# Completing a square for each off-diagonal term: the π electrons of diaminocarbene with its C–N3 bond stretched to 1.50 Å

Diaminocarbene (CH₄N₂, SMILES N[C]N, with its heavy atoms numbered from the left), with its C–N3 bond stretched from 1.33 to 1.50 Å. Bond lengths in Å: N1–C 1.33. We keep 4 electrons in 3 localized RHF/6-31G orbitals, and freeze the other 20. Filled in the mean field: 1 = π(N1–C), 2 = p(N3). Empty: 3 = π*(N1–C). Only the repulsion integrals that round to at least 20 millihartree in size are kept, and the mean field of the others is included in h.

H = Σ h_pq E_pq + ½ Σ (pq|rs) (E_pq E_rs − δ_qr E_ps), where E_pq = a†_p↑ a_q↑ + a†_p↓ a_q↓. It is defined by these rounded integrals, in units of 5 millihartree, with h_pq = h_qp and (pq|rs) = (qp|rs) = (rs|pq). Any others are zero.
h11 = −305, h22 = −297, h33 = −222, h12 = −10, h13 = −3, h23 = −1
(11|11) = 117, (11|22) = 47, (11|33) = 81, (22|22) = 120, (22|33) = 69, (33|33) = 108
(13|13) = 16, (23|23) = 10
(11|13) = 19, (11|23) = −9, (22|13) = −8, (22|23) = 18, (33|12) = 4, (33|13) = −11, (33|23) = −11

Proved bounds are rounded outwards, the gaps between them come from the printed numbers, and a number after “at most” is rounded up. Means, estimates and other approximate numbers below are rounded one at a time, so a list of them can miss its exact total in the last digit, and one that shows as zero may just be small. The bounds and gains that are used to compare choices come from unrounded coefficients, so a proof with rounded ones can differ from them. Choices that are combined are tuned again together, so their gains do not simply add.

The aim is to bound the lowest energy E with two up and two down electrons from below, by using the Cauchy–Schwarz inequality to trade every term that moves electrons for terms that only count them.

## A trial state

H is small enough to diagonalize numerically, so we use the ground state and its energy to choose a short trial state, allowing up to nine configurations and 30 determinants in all. For an upper bound, mix these configurations, where |↑2↓⟩ means a†_1↑ a†_2↑ a†_2↓ a†_3↓ acting on the vacuum, and so on:
φ1 = |220⟩
φ2 = |022⟩
φ3 = |202⟩
φ4 = |↑2↓⟩ − |↓2↑⟩
The determinant |220⟩ has the energy −2·305 − 2·297 + 117 + 120 + 4·47 = −779. By the Slater–Condon rules, the lower triangle of ⟨φi|H + 779|φj⟩ is
φ1: 0
φ2: 16, 225
φ3: 10, 0, 242
φ4: 0, −60, 0, 194
Take ψ = 50 φ1 − 4 φ2 − 2 φ3 − φ4. Then ⟨ψ|H + 779|ψ⟩ = −4118 and ⟨ψ|ψ⟩ = 2522, so E ≤ −779 − 4118/2522 ≤ −780.63.

## The terms to pay for

Write a1 = a_1↑ and b1 = a_1↓, x1 = a1†a1 and y1 = b1†b1 for their occupations, x1′ = 1 − x1, and so on. Let D be the part of H that is diagonal in these occupations. The ground state can be taken even or odd under reversing all spins. Then a term and its mirror image have the same mean, so we add their coefficients, and we average over each determinant and its mirror image. Measured from −779, D has the values
|220⟩ 0, |2↑↓⟩ 76, |↑2↓⟩ 81, |↑↓2⟩ 162, |022⟩ 225, |202⟩ 242

The amplitude of a single hop can depend on the other occupations. Wherever the hop can act, we can rewrite it by using x + x′ = 1 and the fixed numbers of electrons: the x′ add up to 1 and the y′ add up to 1. We choose the form whose pieces will be cheapest, which usually means factors that are rarely 1 in ψ:
a2†a1: −20 + 8 x3 + 8 y3 becomes −4 y1′ − 4 y2′ − 12 y3′
a3†a1: −6 + 38 y1 − 16 x2 − 16 y2 − 22 y3 becomes −60 y1′ − 6 y2′
a3†a2: −2 − 18 x1 − 18 y1 + 36 y2 − 22 y3 becomes −6 y1′ − 60 y2′ − 2 y3′

The rest of H is then Σ t (X + X†), with these terms.

| term | X | t | 2t ⟨X⟩ in ψ |
| --- | --- | --- | --- |
| 1 | a1†b3†b1a3 | 16 | 0.01 |
| 2 | a2†b3†b2a3 | 10 | 0.00 |
| 3 | a3†b3†b1a1 | 16 | −2.54 |
| 4 | a3†b3†b2a2 | 10 | −0.79 |
| 5 | y1′a2†a1 | −4 | 0.00 |
| 6 | y2′a2†a1 | −4 | 0.00 |
| 7 | y3′a2†a1 | −12 | 0.00 |
| 8 | y1′a3†a1 | −60 | −0.19 |
| 9 | y2′a3†a1 | −6 | 0.00 |
| 10 | y1′a3†a2 | −6 | 0.00 |
| 11 | y2′a3†a2 | −60 | 0.00 |
| 12 | y3′a3†a2 | −2 | 0.00 |

## Choosing how to factor each term

If X = ±A†B, and α and β are positive with αβ ≥ t², then
α A†A + β B†B + t (X + X†) = (αA ± tB)†(αA ± tB)/α + (β − t²/α) B†B ≥ 0.
So the term can be traded for −α A†A − β B†B, which is diagonal. In a state where these two have the means p and q, the best ratio is α/β = q/p, and the trade costs 2|t| √(pq). We want the factoring with the smallest pq, among those with at most two fermion operators in each factor. To estimate p and q, use ψ, adding 0.001 to the probability of every determinant, without normalizing again, so that none is free.

Term 1, a1†b3†b1a3:
(b3a1)†(b1a3): ⟨x1y3⟩ ≈ 0.006 and ⟨x3y1⟩ ≈ 0.006, which costs about 0.19
−(b1†a1)†(b3†a3): ⟨x1y1′⟩ ≈ 0.0024 and ⟨x3y3′⟩ ≈ 0.0024, which costs about 0.08
(a3†a1)†(b3†b1): ⟨x1x3′⟩ ≈ 0.9947 and ⟨y1y3′⟩ ≈ 0.9947, which costs about 31.83
(b1†b3)†(a1†a3): ⟨y1′y3⟩ ≈ 0.0097 and ⟨x1′x3⟩ ≈ 0.0097, which costs about 0.31
−(a3†b3)†(a1†b1): ⟨x3′y3⟩ ≈ 0.0024 and ⟨x1′y1⟩ ≈ 0.0024, which costs about 0.08
(a3†b1†)†(a1†b3†): ⟨x3′y1′⟩ ≈ 0.0014 and ⟨x1′y3′⟩ ≈ 0.0014, which costs about 0.04
Take (a3†b1†)†(a1†b3†).

Term 3, a3†b3†b1a1:
(b3a3)†(b1a1): ⟨x3y3⟩ ≈ 0.0119 and ⟨x1y1⟩ ≈ 0.9969, which costs about 3.49
−(b1†a3)†(b3†a1): ⟨x3y1′⟩ ≈ 0.0083 and ⟨x1y3′⟩ ≈ 0.9933, which costs about 2.91
(a1†a3)†(b3†b1): ⟨x1′x3⟩ ≈ 0.00974 and ⟨y1y3′⟩ ≈ 0.99467, which costs about 3.15
(b1†b3)†(a3†a1): ⟨y1′y3⟩ ≈ 0.00974 and ⟨x1x3′⟩ ≈ 0.99467, which costs about 3.15
−(a1†b3)†(a3†b1): ⟨x1′y3⟩ ≈ 0.0083 and ⟨x3′y1⟩ ≈ 0.9933, which costs about 2.91
(a1†b1†)†(a3†b3†): ⟨x1′y1′⟩ ≈ 0.00734 and ⟨x3′y3′⟩ ≈ 0.99228, which costs about 2.73
Take (a1†b1†)†(a3†b3†).

Term 7, y3′a2†a1:
(b3†a2)†(b3†a1): ⟨x2y3′⟩ ≈ 0.994 and ⟨x1y3′⟩ ≈ 0.993, which costs about 23.84
−(a1†b3†)†(a2†b3†): ⟨x1′y3′⟩ ≈ 0.0014 and ⟨x2′y3′⟩ ≈ 0.0010, which costs about 0.03
(y3′)†(a2†a1): ⟨y3′⟩ ≈ 0.9947 and ⟨x1x2′⟩ ≈ 0.0046, which costs about 1.62
(a1†a2)†(y3′): ⟨x1′x2⟩ ≈ 0.0097 and ⟨y3′⟩ ≈ 0.9947, which costs about 2.36
Take −(a1†b3†)†(a2†b3†).

Term 8, y1′a3†a1:
(b1†a3)†(b1†a1): ⟨x3y1′⟩ ≈ 0.0083 and ⟨x1y1′⟩ ≈ 0.0024, which costs about 0.54
−(a1†b1†)†(a3†b1†): ⟨x1′y1′⟩ ≈ 0.0073 and ⟨x3′y1′⟩ ≈ 0.0014, which costs about 0.38
(y1′)†(a3†a1): ⟨y1′⟩ ≈ 0.00974 and ⟨x1x3′⟩ ≈ 0.99467, which costs about 11.81
(a1†a3)†(y1′): ⟨x1′x3⟩ ≈ 0.00974 and ⟨y1′⟩ ≈ 0.00974, which costs about 1.17
Take −(a1†b1†)†(a3†b1†).

## Balancing the squares

Factor the other terms by the same rule. The bound will be the lowest value of what is left of D, so no determinant may be lowered too far. Each proof is tuned with a small margin for rounding and a slight preference for small α and β, which can lower its bound a little. With the ratios that suit ψ, |2↑↓⟩ would be left at about −23.8. Shifting the ratios numerically, to make the lowest value as high as possible, gives these.

| term | t | X | α A†A | β B†B | slack in ψ |
| --- | --- | --- | --- | --- | --- |
| 1 | 16 | (a3†b1†)†(a1†b3†) | 16 x3′y1′ | 16 x1′y3′ | 0.03 |
| 2 | 10 | (a3†b2†)†(a2†b3†) | 10 x3′y2′ | 10 x2′y3′ | 0.00 |
| 3 | 16 | (a1†b1†)†(a3†b3†) | 195 x1′y1′ | 1.32 x3′y3′ | 0.01 |
| 4 | 10 | (a2†b2†)†(a3†b3†) | 193 x2′y2′ | 0.52 x3′y3′ | 0.03 |
| 5 | −4 | −(a1†b1†)†(a2†b1†) | 0.5 x1′y1′ | 32 x2′y1′ | 0.00 |
| 6 | −4 | −(a1†b2†)†(a2†b2†) | 20 x1′y2′ | 0.8 x2′y2′ | 0.00 |
| 7 | −12 | −(a1†b3†)†(a2†b3†) | 12.2 x1′y3′ | 11.81 x2′y3′ | 0.00 |
| 8 | −60 | −(a1†b1†)†(a3†b1†) | 30.26 x1′y1′ | 119 x3′y1′ | 0.05 |
| 9 | −6 | −(a1†b2†)†(a3†b2†) | 24 x1′y2′ | 1.5 x3′y2′ | 0.00 |
| 10 | −6 | −(a2†b1†)†(a3†b1†) | 24 x2′y1′ | 1.5 x3′y1′ | 0.00 |
| 11 | −60 | −(a2†b2†)†(a3†b2†) | 48.59 x2′y2′ | 74.1 x3′y2′ | 0.08 |
| 12 | −2 | −(a2†b3†)†(a3†b3†) | 47 x2′y3′ | 0.09 x3′y3′ | 0.09 |

What is left of D is
|220⟩ −1.93, |2↑↓⟩ −1.205, |↑2↓⟩ −1.35, |↑↓2⟩ 112, |022⟩ −0.76, |202⟩ −0.39
Its lowest value gives E ≥ −779 − 1.93 = −780.93. That is at most 0.30 below the upper bound. The slacks in the table account for 0.29, and determinants that are left above the lowest for 0.01.

## Looking for better squares

No ratios can do much better with these squares, because they can't rule out a mixture of determinants with about these probabilities, each including its mirror image, in which the terms lower the energy by as much as the squares allow:
|220⟩ 0.984, |2↑↓⟩ 0.0033, |↑2↓⟩ 0.0032, |↑↓2⟩ 0.000019, |022⟩ 0.0065, |202⟩ 0.0026
These are rounded, and any under 0.000001 are left out, so they may not add up to exactly 1.

A new square can help only if it rules that mixture out.
- Another factoring can help only if its pq is smaller for the mixture.
- Putting 1 = a†a + aa† between A† and B, for any spin orbital, gives factors with one more fermion operator, which lower fewer determinants.
- A square of two products lets its term lower the energy, whatever its sign in ψ. If the term doesn't really lower the energy, add a third product that cancels the other two on ψ. Its cross terms change other terms' coefficients.

For each term, we scan all the other factorings, and all the ways to insert 1 just once in its present factoring, to find which cost least for the mixture. We also scan the terms' factors for a third product that cancels well. The candidates are the most promising few of each kind, judged by their costs and by the terms' signs in ψ.

With the best unrounded ratios, the squares so far give about −780.89. Here are the candidates that the scan picks, with costs from the unrounded probabilities, and each with the rise from that when all the ratios are balanced again (computed, not proved).
1. Square a3†b1† + a1†b3† + 0.5 a1†b1† for term 1. That term's full cost for the mixture is 0.05, and it contributes 0.01 in ψ. Rise: 0.06.
2. Factor some of term 8 as (b1†a3)†(b1†a1). Its cost for the mixture goes from 0.39 to 0.39. Rise: 0.00.
3. Square a2†b1† + a3†b1† + 0.25 a1†b1† for term 10. That term's full cost for the mixture is 0.00, and it contributes 0.00 in ψ. Rise: 0.00.
4. Factor some of term 11 as (b2†a3)†(b2†a2). Its cost for the mixture goes from 0.25 to 0.25. Rise: 0.00.
5. Square a2†b2† + a3†b2† + 0.04 a3†b3† for term 11. That term's full cost for the mixture is 0.25, and it contributes 0.00 in ψ. Rise: 0.19.
We add them in turn, largest rise first, and keep up to four that each gain more than 0.03 plus 6% of the gap to the upper bound, both alone and on top of those already kept. If together they close less than 15% of that gap, we keep none.
Take candidates 1 and 5, for a bound of about −780.65.

We scan again, and try three candidates, but none raises the bound by as much as 0.01 (computed, not proved).

## The improved proof

With |A|² = A†A, subtract
60|a2†b2† + a3†b2† + 0.04 a3†b3†|², which takes 60 x2′y2′ + 60 x3′y2′ + 0.096 x3′y3′ from D
16|a3†b1† + a1†b3† + 0.5 a1†b1†|², which takes 16 x3′y1′ + 16 x1′y3′ + 4 x1′y1′ from D
That leaves t = 0 for term 1, t = 7.6 for term 4, t = −44 for term 8, t = 0 for term 11 and t = 0.4 for term 12.

| term | t | X | α A†A | β B†B | slack in ψ |
| --- | --- | --- | --- | --- | --- |
| 2 | 10 | (a3†b2†)†(a2†b3†) | 10 x3′y2′ | 10 x2′y3′ | 0.00 |
| 3 | 16 | (a1†b1†)†(a3†b3†) | 206 x1′y1′ | 1.25 x3′y3′ | 0.01 |
| 4 | 7.6 | (a2†b2†)†(a3†b3†) | 181 x2′y2′ | 0.32 x3′y3′ | 0.00 |
| 5 | −4 | −(a1†b1†)†(a2†b1†) | 0.54 x1′y1′ | 30 x2′y1′ | 0.00 |
| 6 | −4 | −(a1†b2†)†(a2†b2†) | 16 x1′y2′ | x2′y2′ | 0.00 |
| 7 | −12 | −(a1†b3†)†(a2†b3†) | 4.65 x1′y3′ | 31 x2′y3′ | 0.00 |
| 8 | −44 | −(a1†b1†)†(a3†b1†) | 15.49 x1′y1′ | 125 x3′y1′ | 0.01 |
| 9 | −6 | −(a1†b2†)†(a3†b2†) | 6.26 x1′y2′ | 5.76 x3′y2′ | 0.00 |
| 10 | −6 | −(a2†b1†)†(a3†b1†) | 16.1 x2′y1′ | 2.24 x3′y1′ | 0.00 |
| 12 | 0.4 | −(a2†b3†)†(a3†b3†) | 38 x2′y3′ | 0.01 x3′y3′ | 0.01 |

What is left of D is
|220⟩ −1.676, |2↑↓⟩ −1.38, |↑2↓⟩ −0.945, |↑↓2⟩ 127.82, |022⟩ −1.03, |202⟩ 0
Its lowest value gives E ≥ −779 − 1.676 = −780.676. That is at most 0.05 below the upper bound. The slacks in the table account for 0.03, the squares of three products for 0.00, and determinants that are left above the lowest for 0.01. Rounding accounts for the remaining 0.01.

## Result

So, rounding outwards, −780.68 ≤ E ≤ −780.63 is proved for this Hamiltonian. The window is 0.05 wide (about 0.25 millihartree), against the 1.63 by which the upper bound lies below the lowest determinant. Diagonalizing in floating point gives E ≈ −780.64, which isn't part of the proof.

# The same method for the π electrons of diaminocarbene with its C–N3 bond stretched to 2.80 Å

Diaminocarbene (CH₄N₂, SMILES N[C]N, with its heavy atoms numbered from the left), with its C–N3 bond stretched from 1.33 to 2.80 Å. Bond lengths in Å: N1–C 1.33. We keep 4 electrons in 3 localized RHF/6-31G orbitals, and freeze the other 20. Filled in the mean field: 1 = π(N1–C), 2 = p(N3). Empty: 3 = π*(N1–C). Only the repulsion integrals that round to at least 10 millihartree in size are kept, and the mean field of the others is included in h.

H = Σ h_pq E_pq + ½ Σ (pq|rs) (E_pq E_rs − δ_qr E_ps), where E_pq = a†_p↑ a_q↑ + a†_p↓ a_q↓. It is defined by these rounded integrals, in units of 5 millihartree, with h_pq = h_qp and (pq|rs) = (qp|rs) = (rs|pq). Any others are zero.
h11 = −287, h22 = −241, h33 = −201, h12 = −1, h13 = −14
(11|11) = 113, (11|22) = 30, (11|33) = 88, (22|22) = 126, (22|33) = 36, (33|33) = 110
(13|13) = 22
(11|13) = 19, (11|23) = −3, (22|13) = −3, (22|23) = 6, (33|13) = −11, (33|23) = −3

The aim is to bound the lowest energy E with two up and two down electrons from below, by using the Cauchy–Schwarz inequality to trade every term that moves electrons for terms that only count them.

## A trial state

H is small enough to diagonalize numerically, so we use the ground state and its energy to choose a short trial state, allowing up to nine configurations and 30 determinants in all. For an upper bound, mix these configurations, where |↑2↓⟩ means a†_1↑ a†_2↑ a†_2↓ a†_3↓ acting on the vacuum, and so on:
φ1 = |220⟩
φ2 = |022⟩
φ3 = |↑2↓⟩ − |↓2↑⟩
The determinant |220⟩ has the energy −2·287 − 2·241 + 113 + 126 + 4·30 = −697. By the Slater–Condon rules, the lower triangle of ⟨φi|H + 697|φj⟩ is
φ1: 0
φ2: 22, 193
φ3: −2, −62, 190
Take ψ = 50 φ1 − 6 φ2 − φ3. Then ⟨ψ|H + 697|ψ⟩ = −6606 and ⟨ψ|ψ⟩ = 2538, so E ≤ −697 − 6606/2538 ≤ −699.60.

## The terms to pay for

The ground state can be taken even or odd under reversing all spins. Then a term and its mirror image have the same mean, so we add their coefficients, and we average over each determinant and its mirror image. Measured from −697, D has the values
|220⟩ 0, |2↑↓⟩ 44, |↑2↓⟩ 73, |↑↓2⟩ 133, |022⟩ 193, |202⟩ 252

The amplitude of a single hop can depend on the other occupations. Wherever the hop can act, we can rewrite it by using x + x′ = 1 and the fixed numbers of electrons: the x′ add up to 1 and the y′ add up to 1. We choose the form whose pieces will be cheapest, which usually means factors that are rarely 1 in ψ:
a2†a1: −2 becomes −2 y1′ − 2 y2′ − 2 y3′
a3†a1: −28 + 38 y1 − 6 x2 − 6 y2 − 22 y3 becomes −62 y1′ − 18 y2′ − 2 y3′
a3†a2: −6 x1 − 6 y1 + 12 y2 − 6 y3 becomes −18 y2′

The rest of H is then Σ t (X + X†), with these terms.

| term | X | t | 2t ⟨X⟩ in ψ |
| --- | --- | --- | --- |
| 1 | a1†b3†b1a3 | 22 | 0.02 |
| 2 | a3†b3†b1a1 | 22 | −5.20 |
| 3 | y1′a2†a1 | −2 | 0.00 |
| 4 | y2′a2†a1 | −2 | 0.00 |
| 5 | y3′a2†a1 | −2 | 0.00 |
| 6 | y1′a3†a1 | −62 | −0.29 |
| 7 | y2′a3†a1 | −18 | 0.00 |
| 8 | y3′a3†a1 | −2 | 0.08 |
| 9 | y2′a3†a2 | −18 | 0.00 |

## Choosing how to factor each term

Term 1, a1†b3†b1a3:
(b3a1)†(b1a3): ⟨x1y3⟩ ≈ 0.0044 and ⟨x3y1⟩ ≈ 0.0044, which costs about 0.19
−(b1†a1)†(b3†a3): ⟨x1y1′⟩ ≈ 0.0024 and ⟨x3y3′⟩ ≈ 0.0024, which costs about 0.11
(a3†a1)†(b3†b1): ⟨x1x3′⟩ ≈ 0.9884 and ⟨y1y3′⟩ ≈ 0.9884, which costs about 43.49
(b1†b3)†(a1†a3): ⟨y1′y3⟩ ≈ 0.0176 and ⟨x1′x3⟩ ≈ 0.0176, which costs about 0.77
−(a3†b3)†(a1†b1): ⟨x3′y3⟩ ≈ 0.0024 and ⟨x1′y1⟩ ≈ 0.0024, which costs about 0.11
(a3†b1†)†(a1†b3†): ⟨x3′y1′⟩ ≈ 0.0014 and ⟨x1′y3′⟩ ≈ 0.0014, which costs about 0.06
Take (a3†b1†)†(a1†b3†).

Term 2, a3†b3†b1a1:
(b3a3)†(b1a1): ⟨x3y3⟩ ≈ 0.0182 and ⟨x1y1⟩ ≈ 0.9890, which costs about 5.90
−(b1†a3)†(b3†a1): ⟨x3y1′⟩ ≈ 0.0162 and ⟨x1y3′⟩ ≈ 0.9870, which costs about 5.56
(a1†a3)†(b3†b1): ⟨x1′x3⟩ ≈ 0.0176 and ⟨y1y3′⟩ ≈ 0.9884, which costs about 5.80
(b1†b3)†(a3†a1): ⟨y1′y3⟩ ≈ 0.0176 and ⟨x1x3′⟩ ≈ 0.9884, which costs about 5.80
−(a1†b3)†(a3†b1): ⟨x1′y3⟩ ≈ 0.0162 and ⟨x3′y1⟩ ≈ 0.9870, which costs about 5.56
(a1†b1†)†(a3†b3†): ⟨x1′y1′⟩ ≈ 0.01518 and ⟨x3′y3′⟩ ≈ 0.98603, which costs about 5.38
Take (a1†b1†)†(a3†b3†).

Term 6, y1′a3†a1:
(b1†a3)†(b1†a1): ⟨x3y1′⟩ ≈ 0.0162 and ⟨x1y1′⟩ ≈ 0.0024, which costs about 0.77
−(a1†b1†)†(a3†b1†): ⟨x1′y1′⟩ ≈ 0.0152 and ⟨x3′y1′⟩ ≈ 0.0014, which costs about 0.57
(y1′)†(a3†a1): ⟨y1′⟩ ≈ 0.017578 and ⟨x1x3′⟩ ≈ 0.988422, which costs about 16.34
(a1†a3)†(y1′): ⟨x1′x3⟩ ≈ 0.0176 and ⟨y1′⟩ ≈ 0.0176, which costs about 2.18
Take −(a1†b1†)†(a3†b1†).

Term 7, y2′a3†a1:
(b2†a3)†(b2†a1): ⟨x3y2′⟩ ≈ 0.002 and ⟨x1y2′⟩ ≈ 0.002, which costs about 0.07
−(a1†b2†)†(a3†b2†): ⟨x1′y2′⟩ ≈ 0.001 and ⟨x3′y2′⟩ ≈ 0.001, which costs about 0.04
(y2′)†(a3†a1): ⟨y2′⟩ ≈ 0.003 and ⟨x1x3′⟩ ≈ 0.988, which costs about 1.96
(a1†a3)†(y2′): ⟨x1′x3⟩ ≈ 0.018 and ⟨y2′⟩ ≈ 0.003, which costs about 0.26
Take −(a1†b2†)†(a3†b2†).

## Balancing the squares

Factor the other terms by the same rule. With the ratios that suit ψ, |↑2↓⟩ would be left at about −78.8. Shifting the ratios numerically, to make the lowest value as high as possible, gives these.

| term | t | X | α A†A | β B†B | slack in ψ |
| --- | --- | --- | --- | --- | --- |
| 1 | 22 | (a3†b1†)†(a1†b3†) | 22 x3′y1′ | 22 x1′y3′ | 0.03 |
| 2 | 22 | (a1†b1†)†(a3†b3†) | 152 x1′y1′ | 3.19 x3′y3′ | 0.10 |
| 3 | −2 | −(a1†b1†)†(a2†b1†) | 0.15 x1′y1′ | 28 x2′y1′ | 0.00 |
| 4 | −2 | −(a1†b2†)†(a2†b2†) | 2 x1′y2′ | 2 x2′y2′ | 0.00 |
| 5 | −2 | −(a1†b3†)†(a2†b3†) | 0.22 x1′y3′ | 19 x2′y3′ | 0.00 |
| 6 | −62 | −(a1†b1†)†(a3†b1†) | 43.49 x1′y1′ | 88.4 x3′y1′ | 0.36 |
| 7 | −18 | −(a1†b2†)†(a3†b2†) | 18 x1′y2′ | 18 x3′y2′ | 0.00 |
| 8 | −2 | −(a1†b3†)†(a3†b3†) | 19 x1′y3′ | 0.22 x3′y3′ | 0.30 |
| 9 | −18 | −(a2†b2†)†(a3†b2†) | 18 x2′y2′ | 18 x3′y2′ | 0.00 |

What is left of D is
|220⟩ −3.41, |2↑↓⟩ 16.5, |↑2↓⟩ −2.81, |↑↓2⟩ 109, |022⟩ −2.64, |202⟩ 232
Its lowest value gives E ≥ −697 − 3.41 = −700.41. That is at most 0.81 below the upper bound. The slacks in the table account for 0.79, and determinants that are left above the lowest for 0.01. Rounding accounts for the remaining 0.01.

## Looking for better squares

No ratios can do much better with these squares, because they can't rule out a mixture of determinants with about these probabilities, each including its mirror image, in which the terms lower the energy by as much as the squares allow:
|220⟩ 0.961, |2↑↓⟩ 0.000011, |↑2↓⟩ 0.019, |↑↓2⟩ 0.0000028, |022⟩ 0.020
These are rounded, and any under 0.000001 are left out, so they may not add up to exactly 1.

With the best unrounded ratios, the squares so far give about −700.36. Here are the candidates that the scan picks, with costs from the unrounded probabilities, and each with the rise from that when all the ratios are balanced again (computed, not proved).
1. Square a3†b1† + a1†b3† + 0.33 a1†b1† for term 1. That term's full cost for the mixture is 0.43, and it contributes 0.02 in ψ. Rise: 0.29.
2. Factor some of term 4 as (b2†a2)†(b2†a1). Its cost for the mixture goes from 0.00 to 0.00. Rise: 0.00.
3. Square a1†b1† + a3†b1† + 0.1 a3†b3† for term 6. That term's full cost for the mixture is 1.72, and it contributes −0.29 in ψ. Rise: 0.59.
4. Factor some of term 7 as (b2†a3)†(b2†a1). Its cost for the mixture goes from 0.00 to 0.00. Rise: 0.00.
Take candidates 1 and 3, for a bound of about −699.63.

We scan again, and try two candidates, but none raises the bound by as much as 0.01 (computed, not proved).

## The improved proof

With |A|² = A†A, subtract
20|a1†b1† + a3†b1† + 0.1 a3†b3†|², which takes 20 x1′y1′ + 20 x3′y1′ + 0.2 x3′y3′ from D
22|a3†b1† + a1†b3† + 0.33 a1†b1†|², which takes 22 x3′y1′ + 22 x1′y3′ + 2.3958 x1′y1′ from D
That leaves t = 0 for term 1, t = 20 for term 2, t = −27.48 for term 6 and t = 0 for term 8.

| term | t | X | α A†A | β B†B | slack in ψ |
| --- | --- | --- | --- | --- | --- |
| 2 | 20 | (a1†b1†)†(a3†b3†) | 163 x1′y1′ | 2.46 x3′y3′ | 0.01 |
| 3 | −2 | −(a1†b1†)†(a2†b1†) | 0.17 x1′y1′ | 24 x2′y1′ | 0.00 |
| 4 | −2 | −(a1†b2†)†(a2†b2†) | 2 x1′y2′ | 2 x2′y2′ | 0.00 |
| 5 | −2 | −(a1†b3†)†(a2†b3†) | 0.52 x1′y3′ | 7.7 x2′y3′ | 0.00 |
| 6 | −27.48 | −(a1†b1†)†(a3†b1†) | 8.76 x1′y1′ | 86.3 x3′y1′ | 0.03 |
| 7 | −18 | −(a1†b2†)†(a3†b2†) | 18 x1′y2′ | 18 x3′y2′ | 0.00 |
| 9 | −18 | −(a2†b2†)†(a3†b2†) | 18 x2′y2′ | 18 x3′y2′ | 0.00 |

What is left of D is
|220⟩ −2.66, |2↑↓⟩ 22.15, |↑2↓⟩ −2.41, |↑↓2⟩ 111, |022⟩ −1.3258, |202⟩ 232
Its lowest value gives E ≥ −697 − 2.66 = −699.66. That is at most 0.06 below the upper bound. The slacks in the table account for 0.04, the squares of three products for 0.00, and determinants that are left above the lowest for 0.02.

## Result

So −699.66 ≤ E ≤ −699.60 is proved for this Hamiltonian. The window is 0.06 wide (about 0.30 millihartree), against the 2.6 by which the upper bound lies below the lowest determinant. Diagonalizing in floating point gives E ≈ −699.62, which isn't part of the proof.

# The same method for 4 electrons in 4 orbitals of V(OH)₄⁻

V(OH)₄⁻, tetrahedral at the metal. Bond lengths in Å: O2–H3 0.96. We keep 4 electrons in 4 localized RHF/def2-SVP orbitals, and freeze the other 56. Filled in the mean field: 1 = σ(O2–H3), 2 = px(O2). Empty: 3 = dxy(V), 4 = σ*(O2–H3). Only the repulsion integrals that round to at least 30 millihartree in size are kept, and the mean field of the others is included in h.

H = Σ h_pq E_pq + ½ Σ (pq|rs) (E_pq E_rs − δ_qr E_ps), where E_pq = a†_p↑ a_q↑ + a†_p↓ a_q↓. It is defined by these rounded integrals, in units of 5 millihartree, with h_pq = h_qp and (pq|rs) = (qp|rs) = (rs|pq). Any others are zero.
h11 = −542, h22 = −426, h33 = −131, h44 = −309, h14 = −76, h23 = 38
(11|11) = 166, (11|22) = 122, (11|33) = 48, (11|44) = 143, (22|22) = 140, (22|33) = 57, (22|44) = 109, (33|33) = 131, (33|44) = 46, (44|44) = 137
(12|12) = 10, (14|14) = 36
(11|14) = 18, (11|23) = −12, (22|14) = 32, (22|23) = −13, (33|14) = 7, (33|23) = 9, (44|14) = 8, (44|23) = −11
(12|24) = 6

The aim is to bound the lowest energy E with two up and two down electrons from below, by using the Cauchy–Schwarz inequality to trade every term that moves electrons for terms that only count them.

## A trial state

H is small enough to diagonalize numerically, so we use the ground state and its energy to choose a short trial state, allowing up to nine configurations and 30 determinants in all. For an upper bound, mix these configurations, where |2200⟩ means a†_1↑ a†_1↓ a†_2↑ a†_2↓ acting on the vacuum, and so on:
φ1 = |2200⟩
φ2 = |0202⟩
The determinant |2200⟩ has the energy −2·542 − 2·426 + 166 + 140 + 4·122 − 2·10 = −1162. By the Slater–Condon rules, the lower triangle of ⟨φi|H + 1162|φj⟩ is
φ1: 0
φ2: 36, 405
Take ψ = 100 φ1 − 9 φ2. Then ⟨ψ|H + 1162|ψ⟩ = −31995 and ⟨ψ|ψ⟩ = 10081, so E ≤ −1162 − 31995/10081 ≤ −1165.17.

## The terms to pay for

The ground state can be taken even or odd under reversing all spins. Then a term and its mirror image have the same mean, so we add their coefficients, and we average over each determinant and its mirror image. Measured from −1162, D has the values
|2200⟩ 0, |2↑↓0⟩ 74, |2↑0↓⟩ 102, |↑2↓0⟩ 173, |↑20↓⟩ 194, |20↑↓⟩ 196, |↑↓↓↑⟩ 243, |2002⟩ 263, |↑↑↓↓⟩ 269, |↑↓↑↓⟩ 279, |↑↓02⟩ 303, |2020⟩ 305, |02↑↓⟩ 388, |↑↓20⟩ 395, |↑0↓2⟩ 398, |0202⟩ 405, |0↑↓2⟩ 491, |↑02↓⟩ 511, |0220⟩ 547, |0↑2↓⟩ 611, |0022⟩ 734

The amplitude of a single hop can depend on the other occupations. Wherever the hop can act, we can rewrite it by using x + x′ = 1 and the fixed numbers of electrons: the x add up to 2 and the y add up to 2. We choose the form whose pieces will be cheapest, which usually means factors that are rarely 1 in ψ:
a3†a2: 76 − 24 x1 − 24 y1 − 26 y2 + 18 y3 − 22 x4 − 22 y4 becomes 4 x1′ + 2 x1 + 2 y1′ + 4 y2′ + 40 y3
a4†a1: −152 + 36 y1 + 52 x2 + 64 y2 + 14 x3 + 14 y3 + 16 y4 becomes −20 y1′ − 38 x2′ − 48 y2′ − 2 y3

The rest of H is then Σ t (X + X†), with these terms.

| term | X | t | 2t ⟨X⟩ in ψ |
| --- | --- | --- | --- |
| 1 | a1†b2†b1a2 | 10 | 0.00 |
| 2 | a1†b4†b2a2 | 12 | 0.00 |
| 3 | a1†b4†b1a4 | 36 | 0.00 |
| 4 | a2†b2†b1a1 | 10 | 0.00 |
| 5 | a2†b4†b2a1 | 12 | 0.00 |
| 6 | a4†b4†b1a1 | 36 | −6.43 |
| 7 | x1a3†a2 | 2 | 0.00 |
| 8 | x1′a3†a2 | 4 | 0.00 |
| 9 | y1′a3†a2 | 2 | 0.00 |
| 10 | y2′a3†a2 | 4 | 0.00 |
| 11 | y3a3†a2 | 40 | 0.00 |
| 12 | y1′a4†a1 | −20 | 0.00 |
| 13 | x2′a4†a1 | −38 | 0.00 |
| 14 | y2′a4†a1 | −48 | 0.00 |
| 15 | y3a4†a1 | −2 | 0.00 |

## Choosing how to factor each term

Term 2, a1†b4†b2a2:
(b4a1)†(b2a2): ⟨x1y4⟩ ≈ 0.009 and ⟨x2y2⟩ ≈ 1.009, which costs about 2.29
−(b2†a1)†(b4†a2): ⟨x1y2′⟩ ≈ 0.009 and ⟨x2y4′⟩ ≈ 1.001, which costs about 2.28
(a2†a1)†(b4†b2): ⟨x1x2′⟩ ≈ 0.012 and ⟨y2y4′⟩ ≈ 1.004, which costs about 2.63
(b2†b4)†(a1†a2): ⟨y2′y4⟩ ≈ 0.012 and ⟨x1′x2⟩ ≈ 0.020, which costs about 0.37
−(a2†b4)†(a1†b2): ⟨x2′y4⟩ ≈ 0.009 and ⟨x1′y2⟩ ≈ 0.017, which costs about 0.30
(a2†b2†)†(a1†b4†): ⟨x2′y2′⟩ ≈ 0.009 and ⟨x1′y4′⟩ ≈ 0.009, which costs about 0.22
Take (a2†b2†)†(a1†b4†).

Term 6, a4†b4†b1a1:
(b4a4)†(b1a1): ⟨x4y4⟩ ≈ 0.01703 and ⟨x1y1⟩ ≈ 1.00097, which costs about 9.40
−(b1†a4)†(b4†a1): ⟨x4y1′⟩ ≈ 0.01703 and ⟨x1y4′⟩ ≈ 1.00097, which costs about 9.40
(a1†a4)†(b4†b1): ⟨x1′x4⟩ ≈ 0.02003 and ⟨y1y4′⟩ ≈ 1.00397, which costs about 10.21
(b1†b4)†(a4†a1): ⟨y1′y4⟩ ≈ 0.02003 and ⟨x1x4′⟩ ≈ 1.00397, which costs about 10.21
−(a1†b4)†(a4†b1): ⟨x1′y4⟩ ≈ 0.01703 and ⟨x4′y1⟩ ≈ 1.00097, which costs about 9.40
(a1†b1†)†(a4†b4†): ⟨x1′y1′⟩ ≈ 0.01703 and ⟨x4′y4′⟩ ≈ 1.00097, which costs about 9.40
Take (b4a4)†(b1a1).

Term 11, y3a3†a2:
(b3a3)†(b3a2): ⟨x3y3⟩ ≈ 0.009 and ⟨x2y3⟩ ≈ 0.009, which costs about 0.72
−(a2†b3)†(a3†b3): ⟨x2′y3⟩ ≈ 0.009 and ⟨x3′y3⟩ ≈ 0.009, which costs about 0.72
(y3)†(a3†a2): ⟨y3⟩ ≈ 0.018 and ⟨x2x3′⟩ ≈ 1.012, which costs about 10.80
(a2†a3)†(y3): ⟨x2′x3⟩ ≈ 0.012 and ⟨y3⟩ ≈ 0.018, which costs about 1.18
Take (b3a3)†(b3a2).

Term 14, y2′a4†a1:
(b2†a4)†(b2†a1): ⟨x4y2′⟩ ≈ 0.009 and ⟨x1y2′⟩ ≈ 0.009, which costs about 0.86
−(a1†b2†)†(a4†b2†): ⟨x1′y2′⟩ ≈ 0.009 and ⟨x4′y2′⟩ ≈ 0.009, which costs about 0.86
(y2′)†(a4†a1): ⟨y2′⟩ ≈ 0.018 and ⟨x1x4′⟩ ≈ 1.004, which costs about 12.91
(a1†a4)†(y2′): ⟨x1′x4⟩ ≈ 0.020 and ⟨y2′⟩ ≈ 0.018, which costs about 1.82
Take (b2†a4)†(b2†a1).

## Balancing the squares

Factor the other terms by the same rule. With the ratios that suit ψ, |2002⟩ would be left at about −211.4. Shifting the ratios numerically, to make the lowest value as high as possible, gives these.

| term | t | X | α A†A | β B†B | slack in ψ |
| --- | --- | --- | --- | --- | --- |
| 1 | 10 | −(b1†a1)†(b2†a2) | 13.2 x1y1′ | 7.58 x2y2′ | 0.00 |
| 2 | 12 | (a2†b2†)†(a1†b4†) | 0.84 x2′y2′ | 173 x1′y4′ | 0.00 |
| 3 | 36 | (b4a1)†(b1a4) | 36 x1y4 | 36 x4y1 | 0.00 |
| 4 | 10 | −(b1†a2)†(b2†a1) | 145 x2y1′ | 0.69 x1y2′ | 1.17 |
| 5 | 12 | (a1†b2†)†(a2†b4†) | 42.7 x1′y2′ | 3.38 x2′y4′ | 0.00 |
| 6 | 36 | (b4a4)†(b1a1) | 92.7 x4y4 | 13.99 x1y1 | 8.19 |
| 7 | 2 | (a3a1)†(a2a1) | 55 x1x3 | 0.08 x1x2 | 0.08 |
| 8 | 4 | −(a1†a2†)†(a1†a3†) | 5.53 x1′x2′ | 2.9 x1′x3′ | 0.02 |
| 9 | 2 | (b1†a3)†(b1†a2) | 5.3 x3y1′ | 0.76 x2y1′ | 0.01 |
| 10 | 4 | (b2†a3)†(b2†a2) | 14 x3y2′ | 1.15 x2y2′ | 0.00 |
| 11 | 40 | (b3a3)†(b3a2) | 142 x3y3 | 11.27 x2y3 | 0.00 |
| 12 | −20 | (b1†a4)†(b1†a1) | 53.6 x4y1′ | 7.47 x1y1′ | 0.43 |
| 13 | −38 | (a1†a2†)†(a2†a4†) | 74.5 x1′x2′ | 19.39 x2′x4′ | 0.00 |
| 14 | −48 | (b2†a4)†(b2†a1) | 48.1 x4y2′ | 47.91 x1y2′ | 0.00 |
| 15 | −2 | (b3a4)†(b3a1) | 7.1 x4y3 | 0.57 x1y3 | 0.00 |

What is left of D is
|2200⟩ −14.07, |2↑↓0⟩ −13.5, |2↑0↓⟩ 21.615, |↑2↓0⟩ −2.675, |↑20↓⟩ −13.205, |20↑↓⟩ 22.8, |↑↓↓↑⟩ 167.625, |2002⟩ −13.23, |↑↑↓↓⟩ −13.045, |↑↓↑↓⟩ 45.92, |↑↓02⟩ 85.95, |2020⟩ 7.23, |02↑↓⟩ 115.655, |↑↓20⟩ 75.995, |↑0↓2⟩ 86.725, |0202⟩ 110.04, |0↑↓2⟩ 168.755, |↑02↓⟩ 66.24, |0220⟩ 69.67, |0↑2↓⟩ 193.915, |0022⟩ 247.63
Its lowest value gives E ≥ −1162 − 14.07 = −1176.07. That is at most 10.90 below the upper bound. The slacks in the table account for 9.90, and determinants that are left above the lowest for 1.00.

## Looking for better squares

No ratios can do much better with these squares, because they can't rule out a mixture of determinants with about these probabilities, each including its mirror image, in which the terms lower the energy by as much as the squares allow:
|2200⟩ 0.849, |2↑↓0⟩ 0.0017, |↑20↓⟩ 0.00093, |2002⟩ 0.148, |↑↑↓↓⟩ 0.00042, |↑↓↑↓⟩ 0.0000021, |2020⟩ 0.000065, |↑0↓2⟩ 0.000020, |↑02↓⟩ 0.0000021
These are rounded, and any under 0.000001 are left out, so they may not add up to exactly 1.

With the best unrounded ratios, the squares so far give about −1175.92. Here are the candidates that the scan picks, with costs from the unrounded probabilities, and each with the rise from that when all the ratios are balanced again (computed, not proved).
1. Insert x4 + x4′ in term 3, for −(a4†b4a1)†(x4b1). Its cost for the mixture goes from 10.69 to 0.72. Rise: 5.53.
2. Factor some of term 6 as (a1†b1†)†(a4†b4†). Its cost for the mixture goes from 27.66 to 0.00. Rise: 10.59.
3. Insert x1 + x1′ in term 6, for −(a1†b4a4)†(x1b1). Its cost for the mixture goes from 27.66 to 0.22. Rise: 10.51.
4. Factor some of term 14 as −(a1†b2†)†(a4†b2†). Its cost for the mixture goes from 14.24 to 0.01. Rise: 7.03.
5. Insert x1 + x1′ in term 14, for −(a1†b2†a4)†(x1b2†). Its cost for the mixture goes from 14.24 to 0.13. Rise: 6.35.
Take candidate 2, for a bound of about −1165.33.

We scan again, and try five candidates, but none adds enough to keep. The best would raise the bound by about 0.04 (computed, not proved).

## The improved proof

| term | t | X | α A†A | β B†B | slack in ψ |
| --- | --- | --- | --- | --- | --- |
| 1 | 10 | −(b1†a1)†(b2†a2) | 50.5 x1y1′ | 1.99 x2y2′ | 0.00 |
| 2 | 12 | (a2†b2†)†(a1†b4†) | 8.79 x2′y2′ | 16.4 x1′y4′ | 0.00 |
| 3 | 36 | (b4a1)†(b1a4) | 36 x1y4 | 36 x4y1 | 0.00 |
| 4 | 10 | −(b1†a2)†(b2†a1) | 5.06 x2y1′ | 19.8 x1y2′ | 0.04 |
| 5 | 12 | (a1†b2†)†(a2†b4†) | 17.6 x1′y2′ | 8.19 x2′y4′ | 0.00 |
| 6 | 4.7 | (b4a4)†(b1a1) | 51 x4y4 | 0.44 x1y1 | 0.01 |
| 6 | 31.3 | (a1†b1†)†(a4†b4†) | 345 x1′y1′ | 2.84 x4′y4′ | 0.00 |
| 7 | 2 | (a3a1)†(a2a1) | 45 x1x3 | 0.09 x1x2 | 0.09 |
| 8 | 4 | −(a1†a2†)†(a1†a3†) | 11 x1′x2′ | 1.46 x1′x3′ | 0.01 |
| 9 | 2 | (b1†a3)†(b1†a2) | 5.8 x3y1′ | 0.69 x2y1′ | 0.01 |
| 10 | 4 | (b2†a3)†(b2†a2) | 14 x3y2′ | 1.15 x2y2′ | 0.00 |
| 11 | 40 | (b3a3)†(b3a2) | 147 x3y3 | 10.89 x2y3 | 0.00 |
| 12 | −20 | (b1†a4)†(b1†a1) | 2.23 x4y1′ | 180 x1y1′ | 0.02 |
| 13 | −38 | (a1†a2†)†(a2†a4†) | 55.9 x1′x2′ | 25.84 x2′x4′ | 0.00 |
| 14 | −48 | (b2†a4)†(b2†a1) | 70.6 x4y2′ | 32.64 x1y2′ | 0.00 |
| 15 | −2 | (b3a4)†(b3a1) | 2.9 x4y3 | 1.38 x1y3 | 0.00 |

What is left of D is
|2200⟩ −3.37, |2↑↓0⟩ −2.765, |2↑0↓⟩ 33.63, |↑2↓0⟩ 37.655, |↑20↓⟩ 30.9, |20↑↓⟩ 14.375, |↑↓↓↑⟩ 103.03, |2002⟩ 7.73, |↑↑↓↓⟩ 35.16, |↑↓↑↓⟩ 27.935, |↑↓02⟩ 53.235, |2020⟩ −0.92, |02↑↓⟩ 17.41, |↑↓20⟩ 55.79, |↑0↓2⟩ 37.635, |0202⟩ −0.44, |0↑↓2⟩ 0.25, |↑02↓⟩ 33.435, |0220⟩ 13.32, |0↑2↓⟩ 39.2, |0022⟩ 2.18
Its lowest value gives E ≥ −1162 − 3.37 = −1165.37. That is at most 0.20 below the upper bound. The slacks in the table account for 0.18, and determinants that are left above the lowest for 0.02.

## Result

So −1165.37 ≤ E ≤ −1165.17 is proved for this Hamiltonian. The window is 0.20 wide (about 1.0 millihartree), against the 3.17 by which the upper bound lies below the lowest determinant. Diagonalizing in floating point gives E ≈ −1165.21, which isn't part of the proof.